First stop band of a dielectric stack of three layers

An infinite stack of period 1 has thicknesses d = 0.2, 0.6 and 0.2 and permittivities ε = 9, 2 and 16. Let ν be the period over the vacuum wavelength, and λ = (2πν)². At normal incidence −(p u′)′ = λ w u, with p = 1 and w = ε. Bound the edges ν₁ and ν₂ of the first gap.

Bounds are rounded outwards (lower ones down, upper ones up). Percentages come from the printed numbers, and those after “at least” are rounded down.

The edges are the two lowest antiperiodic eigenvalues λⱼ = 1/xⱼ, and by Hadamard's theorem the period's transfer matrix has (2 + tr T)/4 = Π(1 − λxⱼ). A layer with r = d/p, m = wd and φ² = λrm multiplies (u, pu′) by [[cos φ, r sin φ/φ], [−λm sin φ/φ, cos φ]]. The running product T is a power series with exact rational coefficients, shown here cut short and rounded:

through layer | r | m | T₁₁ | T₁₂ | T₂₁ | T₂₂
1 | 0.2 | 1.8 | 1 − 0.18λ + 0.0054λ² | 0.2 − 0.012λ | −1.8λ + 0.108λ² | 1 − 0.18λ + 0.0054λ²
2 | 0.6 | 1.2 | 1 − 1.62λ + 0.2862λ² | 0.8 − 0.264λ | −3λ + 1.116λ² | 1 − 0.78λ + 0.135λ²
3 | 0.2 | 3.2 | 1 − 2.54λ + 1.1089λ² | 1 − 0.69733λ | −6.2λ + 7.6013λ² | 1 − 3.66λ + 1.5195λ²

The full, unrounded product has
(2 + tr T)/4 ≈ 1 − 1.55 λ + 0.6571000 λ² − 0.1106430 λ³ + 0.009985828 λ⁴ − 0.0005609207 λ⁵ + …

The xⱼ are the Green's operator's eigenvalues, all positive, and Newton's identities give its traces sₙ = Σ xⱼⁿ:
s₁ = Σr Σm/4 = 1×6.2/4 = 1.55
s₂ ≈ 1.55 s₁ − 0.6571000 × 2 ≈ 1.088300
s₃ ≈ 1.55 s₂ − 0.6571000 s₁ + 0.1106430 × 3 ≈ 1.000289
s₄ ≈ 1.55 s₃ − 0.6571000 s₂ + 0.1106430 s₁ − 0.009985828 × 4 ≈ 0.9668794
s₅ ≈ 1.55 s₄ − 0.6571000 s₃ + 0.1106430 s₂ − 0.009985828 s₁ + 0.0005609207 × 5 ≈ 0.9491125

Since x₁ ≤ s₁, ν₁ ≥ 0.127 (Lyapunov, Krein). The ratio sₙ/sₙ₋₁ bounds x₁ from below, being a weighted mean of the xⱼ. Likewise the roots of (s₃ − xs₂)(s₅ − xs₄) = (s₄ − xs₃)² are Ritz values, and bound x₁ and x₂ from below. From these s₂ to s₅, x² − 1.27253x + 0.281191 ≈ 0, so x₁ ≥ 0.98789 and x₂ ≥ 0.284. Each leaves less of s₅ for the other: x₁⁵ + x₂⁵ ≤ s₅, with x₂ ≤ x₁, gives x₁ ≤ 0.98923 and x₂ ≤ 0.383. The exact traces confirm all four. Without rounding, in terms of ν = 1/(2π√x), and ending at other traces, against a true gap of about 0.12127 (uncertified, from the roots of 2 + tr T):

last trace | ν₁ | ν₂ | share of the gap proved
1 | ≥ 0.127 | ≥ 0.180 | none
2 | [0.155, 0.190] | ≥ 0.185 | none
3 | [0.1591, 0.1661] | ≥ 0.204 | 31.3%
4 | [0.1598, 0.1612] | [0.225, 0.419] | 52.6%
5 | [0.16001, 0.16013] | [0.257, 0.299] | 79.9%
6 | [0.1600434, 0.1600500] | [0.2749, 0.2842] | 94.7%
7 | [0.1600450, 0.1600454] | [0.2800, 0.2819] | 98.9%
8 | [0.1600451, 0.1600452] | [0.28108, 0.28141] | 99.8%
9 | [0.1600451, 0.1600452] | [0.281272, 0.281332] | 99.96%

Nine traces take 8 ms and forbid 0.1600452 < ν < 0.281272, a band 55% as wide as its central frequency. By their upper bounds, the two edges supply at least 63% and 20% of s₁, and 96% and 3.2% of s₃. The travel time is Σ√(rm) ≈ 0.600 + 0.849 + 0.800, so Bragg's condition gives ν ≈ 0.222, inside the gap.